Cutting planes from counting electrons and coupling spins: 9 electrons in 7 orbitals of Ni(CO)₄⁺

Ni(CO)₄⁺, square planar at the metal. It lies in the xy plane. Bond lengths in Å: Ni–C2, Ni–C4 1.76; C2–O3, C4–O5 1.15. We keep 9 electrons in 7 delocalized ROHF/6-31G orbitals of the doublet, named by their main parts, and freeze the other 74. Filled in the mean field: 1 = σ(Ni–C2) + σ(Ni–C4), 2 = σ(Ni–C2) − σ(Ni–C4), 3 = πz(C4–O5) + [pz(C2) + pz(C4) + pz(C6) + pz(C8)], 4 = πz(C4–O5) − [pz(C2) + pz(C4) + pz(C6) + pz(C8)]. Half filled: 5 = dz²(Ni). Empty: 6 = dx²−y²(Ni), 7 = pz(C2) − pz(O3) − pz(C4) + pz(O5).

H = Σ h_pq E_pq + ½ Σ (pq|rs)(E_pq E_rs − δ_qr E_ps), where E_pq = a_p†a_q + b_p†b_q, and a and b annihilate up and down electrons. Our bounds are for this finite model, defined by these rounded integrals, with h_pq = h_qp, (pq|rs) = (qp|rs) = (rs|pq) and all others zero. Repulsion integrals under 6 were replaced by their mean field. All energies are in millihartree.
h11 = −3744, h22 = −3470, h33 = −3078, h44 = −2650, h55 = −3800, h66 = −3407, h77 = −2644, h12 = 175, h15 = 108, h16 = −223, h25 = 16, h26 = −89, h34 = 37, h37 = 140, h47 = −60, h56 = 25
(11|11) = 464, (11|22) = 434, (11|33) = 249, (11|44) = 286, (11|55) = 474, (11|66) = 457, (11|77) = 325, (22|22) = 430, (22|33) = 258, (22|44) = 277, (22|55) = 364, (22|66) = 372, (22|77) = 334, (33|33) = 601, (33|44) = 222, (33|55) = 208, (33|66) = 219, (33|77) = 323, (44|44) = 265, (44|55) = 314, (44|66) = 301, (44|77) = 246, (55|55) = 1020, (55|66) = 743, (55|77) = 270, (66|66) = 673, (66|77) = 281, (77|77) = 353
(12|12) = 205, (13|13) = 9, (14|14) = 16, (15|15) = 13, (16|16) = 90, (17|17) = 25, (23|23) = 11, (24|24) = 15, (26|26) = 42, (27|27) = 35, (34|34) = 37, (37|37) = 77, (45|45) = 8, (47|47) = 52, (56|56) = 31, (67|67) = 8
(11|15) = −21, (11|16) = 20, (11|34) = −27, (11|37) = −44, (11|47) = −17, (11|56) = −13, (22|15) = −8, (22|16) = −25, (22|34) = −24, (22|37) = −45, (22|47) = −18, (22|56) = −9, (33|12) = −107, (33|16) = −21, (33|25) = −8, (33|26) = 51, (33|34) = 92, (33|37) = 69, (33|47) = 100, (44|12) = 15, (44|16) = 11, (44|26) = −7, (44|34) = −10, (44|47) = −11, (55|15) = −56, (55|16) = 194, (55|34) = −31, (55|37) = −32, (55|47) = −13, (66|15) = −39, (66|16) = 147, (66|34) = −28, (66|37) = −34, (66|47) = −13, (77|16) = −29, (77|34) = 7, (77|37) = −11, (77|56) = −6
(12|25) = 8, (12|26) = −86, (12|37) = 38, (12|47) = −78, (13|14) = −7, (13|17) = −9, (13|23) = −9, (13|27) = 14, (14|27) = −21, (14|45) = 7, (15|16) = −19, (15|56) = 14, (16|37) = 6, (17|23) = 12, (17|24) = −18, (17|67) = −14, (23|24) = −7, (23|27) = −12, (23|67) = −7, (24|67) = 9, (26|37) = −18, (26|47) = 36, (27|36) = −6, (27|45) = −6, (27|46) = 7, (34|37) = 46, (34|47) = 21

How far can a lower bound on the energy E of the lowest doublet be raised by linear inequalities that can be derived by hand, with no new matrix conditions? The variational 2-RDM (two-electron reduced density matrix) lower bound, or bootstrap, is a semidefinite program. Its unknowns are the one- and two-body moments (expectation values), and it minimizes ⟨H⟩ under conditions that the true state meets. The moments that it finds, the minimizer, need not be those of any state. They can be taken real, and averaged over spin rotations and the changes of orbitals' signs that leave H unchanged. For an open shell, averaging over rotations makes the program smaller but the bound weaker. We start with the sum rules ⟨N⟩ = 9, ⟨E_pq N⟩ = 9⟨E_pq⟩ and ⟨S²⟩ = ¾, and with ⟨O†O⟩ ≥ 0 for every O that removes two electrons (the P condition), adds two (Q) or moves one (G). At each step we try several further conditions, and keep the cheapest that gains at least two thirds as much as the best.

For orbital 1, say, α1 = a1†a1, β1 = b1†b1, α1′ = 1 − α1, n1 = E11, m1 = 2 − n1, q1 = n1 − 1, S1 is its spin, and z1, s1 and d1 project on zero, single and double occupation. A configuration lists the number of electrons in each orbital. The upper bound comes from a truncated configuration-interaction (CI) trial state, here CI in the configurations 2222100, 2121111, 2220102, 0222120, 2202102, 1222110, 2112111 and 2022102, at −18927.989. Its main configurations, with their weights rounded down, are 2222100 97.9%, 2121111 0.62%, 2220102 0.41%, 0222120 0.40%, 2202102 0.28%, 1222110 0.18%. We build several such states with the help of full CI, which is affordable here, and pick one with a small error. Full CI also guides the search, by showing how much is left to gain. Numbers are computed in floating point unless they are called proved. Proved bounds are rounded outwards. Unproved energies and gains can be off by 1 in their last digit, as we round them so that they add up. Working uses the printed numbers, an expectation value given without working uses the unrounded moments, and a 0 may be a small number rounded.

Step 1. P, Q and G give −18936.899, which leaves a gap of 8.910. We show a few of the moments, rounded, in units of 10⁻⁴. We mostly pick ones that differ a lot from the trial state's, or that a test below depends on.
moment | meaning | trial state | minimizer
d7 | orbital 7 doubly occupied | 78 | 136
q5 | excess electrons in dz²(Ni) | 0 | 235
s5 | dz²(Ni) singly occupied | 10000 | 9759
m1q5 | holes in orbital 1 times excess electrons in dz²(Ni) | 0 | −59
q5n6 | excess electrons in dz²(Ni) times electrons in dx²−y²(Ni) | 0 | −177
S4·S7 | spin correlation of orbital 4 and orbital 7 | −42 | −69
E61 | an electron from orbital 1 to dx²−y²(Ni) | 374 | 343
Against the trial state, the minimizer changes the terms of H that move no electrons by +11.12. Among the others, it saves most on moving an electron from orbital 1 to dx²−y²(Ni) (−3.55), then two electrons from orbitals 2 and 4 to dx²−y²(Ni) and orbital 7 (−3.03), then a pair from orbital 2 to dx²−y²(Ni) (−2.34).

To find the numbered tests, we scan thousands of simple inequalities at the minimizer, and pick a few that it breaks, favouring short ones with a large estimated gain.

(1) An orbital that is empty or doubly occupied acts as a spin ½ (Anderson's pseudospin), which adding a pair flips. W = ¼[(n1 − 1)(n5 − 1) + (E15² + E51²)] is a product of the pseudospins of orbital 1 and dz²(Ni). It is ¼ or −¾ if neither is singly occupied, and otherwise 0. So W ≤ ¼(1 − s5).
⟨¼(1 − s5) − W⟩ = ⟨¼ − ¼ q5 − ¼ s5 + ¼ m1q5 − ½ E51²⟩ = 2500 − ¼(235) − ¼(9759) + ¼(−59) − ½(12) = −19.25, which is impossible. The trial state gives 0.

(2) The spin of orbital 4 can couple to orbital 7 only while that holds one electron, and S4·S7 is −¾ in a singlet and ¼ in a triplet. So S4·S7 ≥ −¾ s7.
⟨¾ s7 + S4·S7⟩ = ¾(35) + (−69) ≈ −43, which is impossible. The trial state gives 10. Mixing in 43/53 ≈ 81% of the trial state would repair it, so alone it can close at most that much of the gap.

(3) X = α5 + β5 + α6 − 1 takes integer values, so X(X − 1) ≥ 0.
⟨½X(X − 1)⟩ = ⟨1 − α5 − β5 − α6 + α5β5 + α5α6 + β5α6⟩ = 10000 − 5118 − 5118 − 167 + 238 + 40 + 39 = −86, which is impossible. The trial state gives 0.

A triangle inequality says that the probabilities of an occupation pattern on three spin orbitals and of its opposite have a nonnegative sum.
A condition's cost is its number of Lagrange multipliers: one for an equation or inequality, and r(r + 1)/2 for each spin block with r rows, which makes 3724 for P, Q and G. Its gain is the rise in the bound when we add it and solve again.
condition | cost | gain
(1) alone | 1 | 0.198
(2) alone | 1 | 0.432
(3) alone | 1 | 0.989
(1) for every choice of orbitals | 42 | 0.209
(2) for every choice of orbitals | 42 | 0.588
(3) for every choice of orbitals | 42 | 1.045
all triangle inequalities | 728 | 1.426
We keep (3) alone, and the gap falls to 7.921.

Step 2.
moment | meaning | trial state | minimizer
d7 | orbital 7 doubly occupied | 78 | 111
q5 | excess electrons in dz²(Ni) | 0 | 149
s5 | dz²(Ni) singly occupied | 10000 | 9841
S4·S7 | spin correlation of orbital 4 and orbital 7 | −42 | −81
E61 | an electron from orbital 1 to dx²−y²(Ni) | 374 | 412

(4) X = α3′ + α4′ + β7 − α7 takes integer values, so X(X − 1) ≥ 0.
⟨½X(X − 1)⟩ = ⟨α7 + α3′α4′ − α3′α7 + α3′β7 − α4′α7 + α4′β7 − α7β7⟩ = 144 + 0 − 46 + 41 − 107 + 54 − 111 = −25, which is impossible. The trial state gives 3.7.

(5) W = S4·S7 − S2·S7 vanishes unless orbital 7 has an unpaired electron. If only orbital 4 has one too, W ≥ −¾, and if only 2 has, W ≥ −¼. If both have, W is 0 in the quartet and ±½√3 in the doublets. So, rounding down, W ≥ −⅞ s7.
⟨⅞ s7 + S4·S7 − S2·S7⟩ = ⅞(65) + (−81) − 16 ≈ −40, which is impossible. The trial state gives 5.5.

(6) The spin of orbital 7 can't pair fully with orbitals 3 and 4 at once. They have spin j ≤ 1, and its product with a spin ½ is at least −(j + 1)/2. So S7·(S3 + S4) ≥ −s7.
⟨s7 + S3·S7 + S4·S7⟩ = 65 + (−7) + (−81) = −23, which is impossible. The trial state gives 23. So alone it can close at most 23/46 ≈ 50% of the gap.

condition | cost | gain
(4) alone | 1 | 0.291
(5) alone | 1 | 0.347
(6) alone | 1 | 0.160
(2) for every choice of orbitals | 42 | 0.406
(4) for every choice of orbitals | 105 | 0.301
(6) for every choice of orbitals | 105 | 0.309
(5) for every choice of orbitals | 210 | 0.536
all triangle inequalities | 728 | 0.437
We keep (2) for every choice of orbitals, and the gap falls to 7.515.

Step 3.
moment | meaning | trial state | minimizer
q5 | excess electrons in dz²(Ni) | 0 | 124
s5 | dz²(Ni) singly occupied | 10000 | 9868
z1 | orbital 1 empty | 40 | 71
m2n6 | holes in orbital 2 times electrons in dx²−y²(Ni) | 70 | 192
E61 | an electron from orbital 1 to dx²−y²(Ni) | 374 | 425

(7) X = α5 + β5 + α6 − α2′ − 1 takes integer values, so X(X − 1) ≥ 0.
⟨½X(X − 1)⟩ = ⟨1 + 2 α2′ − α5 − β5 − α6 − α2′α5 − α2′β5 − α2′α6 + α5β5 + α5α6 + β5α6⟩ = 10000 + 2(77) − 5062 − 5062 − 133 − 66 − 52 − 72 + 128 + 76 + 53 = −36, which is impossible. The trial state gives 9.5. So alone it can close at most 36/45.5 ≈ 79% of the gap.

(8) X = q5 + n6 − m2, the electrons in orbital 2, dz²(Ni) and dx²−y²(Ni) less 3, takes integer values, so X² ≥ X.
⟨X⟩ = ⟨q5 + n6 − m2⟩ = 124 + 265 − 153 = 236
⟨X²⟩ = ⟨1 + m2 + n6 + 2 z2 − s5 + 2 d6 − 2 m2q5 − 2 m2n6 + 2 q5n6⟩ = 10000 + 153 + 265 + 2(25) − 9868 + 2(69) − 2(83) − 2(192) + 2(−8) = 172
⟨½X(X − 1)⟩ = ½(172) − ½(236) = −32, which is impossible. The trial state gives 63. So alone it can close at most 32/95 ≈ 34% of the gap.

(9) W = S1·S5 − 2 S1·S2 vanishes unless orbital 1 has an unpaired electron. If only orbital 5 has one too, W ≥ −¾, and if only 2 has, W ≥ −½. If both have, W is −¼ in the quartet and ¼ ± ½√7 in the doublets. So, rounding down, W ≥ −(9/8) s1.
⟨(9/8) s1 + S1·S5 − 2 S1·S2⟩ = (9/8)(31) + (−23) − 2(17) ≈ −22.1, which is impossible. The trial state gives 7.7. So alone it can close at most 22.1/29.8 ≈ 74% of the gap.

condition | cost | gain
(7) alone | 1 | 0.339
(8) alone | 1 | 0.074
(9) alone | 1 | 0.117
(7), (8) and (9) | 3 | 0.464
(8) for every choice of orbitals | 35 | 0.089
(7) for every choice of orbitals | 105 | 0.396
(9) for every choice of orbitals | 210 | 0.123
(5) for every choice of orbitals | 210 | 0.130
all triangle inequalities | 728 | 0.031
The last addition has cut the gain of all triangle inequalities from 0.437 to 0.031. We keep (7) alone, and the gap falls to 7.176.

Step 4.
moment | meaning | trial state | minimizer
z1 | orbital 1 empty | 40 | 67
m1n7 | holes in orbital 1 times electrons in orbital 7 | 0 | 255
m2n7 | holes in orbital 2 times electrons in orbital 7 | 100 | 245
S5·S7 | spin correlation of dz²(Ni) and orbital 7 | −2 | −69
E62E74 | electrons from orbital 2 to dx²−y²(Ni) and from orbital 4 to orbital 7 | −1500 | −1917
Against the trial state, the minimizer changes the terms of H that move no electrons by +10.09. Among the others, it saves most on moving two electrons from orbitals 2 and 4 to dx²−y²(Ni) and orbital 7 (−3.34), then an electron from orbital 1 to dx²−y²(Ni) (−2.92), then a pair from orbital 2 to dx²−y²(Ni) (−1.94).

(10) The spin of orbital 1 can't pair fully with dz²(Ni) and dx²−y²(Ni) at once. They have spin j ≤ 1. So S1·(S5 + S6) ≥ −s1.
⟨s1 + S1·S5 + S1·S6⟩ = 23 + (−17) + (−12) = −6, which is impossible. The trial state gives 1.9. So alone it can close at most 6/7.9 ≈ 76% of the gap.

(11) W = S1·S6 − 3 S1·S2 vanishes unless orbital 1 has an unpaired electron. If only orbital 6 has one too, W ≥ −¾, and if only 2 has, W ≥ −¾. If both have, W is −½ in the quartet and ½ ± ½√13 in the doublets. So, rounding down, W ≥ −(11/8) s1.
⟨(11/8) s1 + S1·S6 − 3 S1·S2⟩ = (11/8)(23) + (−12) − 3(18) ≈ −34, which is impossible. The trial state gives 21.9. So alone it can close at most 34/55.9 ≈ 61% of the gap.

(12) X = α2′ + α3′ + α4′ − α7 takes integer values, so X(X − 1) ≥ 0.
⟨½X(X − 1)⟩ = ⟨α7 + α2′α3′ + α2′α4′ − α2′α7 + α3′α4′ − α3′α7 − α4′α7⟩ = 151 + 6 + 16 − 55 + 1 − 44 − 102 = −27, which is impossible. The trial state gives 0.

condition | cost | gain
(10) alone | 1 | 0.038
(11) alone | 1 | 0.082
(12) alone | 1 | 0.542
(10) for every choice of orbitals | 105 | 0.047
(11) for every choice of orbitals | 210 | 0.117
(5) for every choice of orbitals | 210 | 0.162
(9) for every choice of orbitals | 210 | 0.125
We keep (12) alone, and the gap falls to 6.634.

Step 5.
moment | meaning | trial state | minimizer
s5 | dz²(Ni) singly occupied | 10000 | 9891
z1 | orbital 1 empty | 40 | 72
m3m4 | holes in orbital 3 times holes in orbital 4 | 0 | 47
S3·S4 | spin correlation of orbital 3 and orbital 4 | 0 | 11
E61 | an electron from orbital 1 to dx²−y²(Ni) | 374 | 419

(13) W = ¼[(n3 − 1)(n4 − 1) + (E34² + E43²)] is a product of the pseudospins of orbitals 3 and 4. It is ¼ or −¾ if neither is singly occupied, and otherwise 0. So W ≤ ¼(1 − s4).
⟨¼(1 − s4) − W⟩ = ⟨¼ m3 + ½ z4 − ¼ m3m4 − ½ E43²⟩ = ¼(88) + ½(36) − ¼(47) − ½(72) = −7.75, which is impossible. The trial state gives 2.5. So alone it can close at most 7.75/10.25 ≈ 76% of the gap.

(14) The spin of orbital 4 can couple to orbital 3 only while that holds one electron. So S3·S4 ≤ ¼ s3.
⟨¼ s3 − S3·S4⟩ = ¼(16) − 11 = −7, which is impossible. The trial state gives 1.9. So alone it can close at most 7/8.9 ≈ 79% of the gap.

(15) W = S1·S6 − S1·S2 vanishes unless orbital 1 has an unpaired electron. If only orbital 6 has one too, W ≥ −¾, and if only 2 has, W ≥ −¼. If both have, W is 0 in the quartet and ±½√3 in the doublets. So, rounding down, W ≥ −⅞ s1.
⟨⅞ s1 + S1·S6 − S1·S2⟩ = ⅞(19) + (−15) − 15 ≈ −13.4, which is impossible. The trial state gives 12.7. So alone it can close at most 13.4/26.1 ≈ 51% of the gap.

condition | cost | gain
(13) alone | 1 | 0.048
(14) alone | 1 | 0.052
(15) alone | 1 | 0.052
(13) for every choice of orbitals | 42 | 0.055
(14) for every choice of orbitals | 42 | 0.144
(15) for every choice of orbitals | 210 | 0.101
(5) for every choice of orbitals | 210 | 0.101
(9) for every choice of orbitals | 210 | 0.108
We keep (14) for every choice of orbitals, and the gap falls to 6.490.

Erdahl's T1 condition is ⟨O†O + OO†⟩ ≥ 0 for any sum O of products of three annihilators. The three-body terms cancel. T2 is like T1, but for products of a creator followed by two annihilators. T2′ extends T2 by letting each of its two squares add its own single annihilators, on any of the same orbitals, to O.
These five additions cost 87, and close 27% of the gap. Leaving out each addition in turn would lose 0.008, 0.167, 0.586, 0.578 and 0.144. For comparison, P, Q and G would leave 5.383 with all of T1 at a cost of 6958, or 2.153 with all of T2′ at a cost of 74781. On top of all of T2′, our inequalities would still gain 0.009, so it doesn't imply them all.

For the member of the multiplet with Sz = S, which S₊ annihilates, instead of the average over rotations, P, Q and G alone would cost 10675 and leave an energy gap of 5.631.

For the conditions that we kept, the Lagrange multipliers write H as a constant plus terms with nonnegative expectation values (a sum-of-squares certificate, too long to print). Rounding them and the trial state, checking in exact arithmetic and rounding the result outwards proves −18934.480 ≤ E ≤ −18927.988.
Evaluating the certificate in the trial state shows where the remaining gap is, rounded so as to add up: 0.377 in P, 2.411 in Q, 3.304 in G, 0.007 in (2) for every choice of orbitals, 0.237 in (7) and 0.154 in (14) for every choice of orbitals. The other conditions have under 0.001 each. Full CI gives −18929.936, so 1.947 of the gap is the trial state's own error.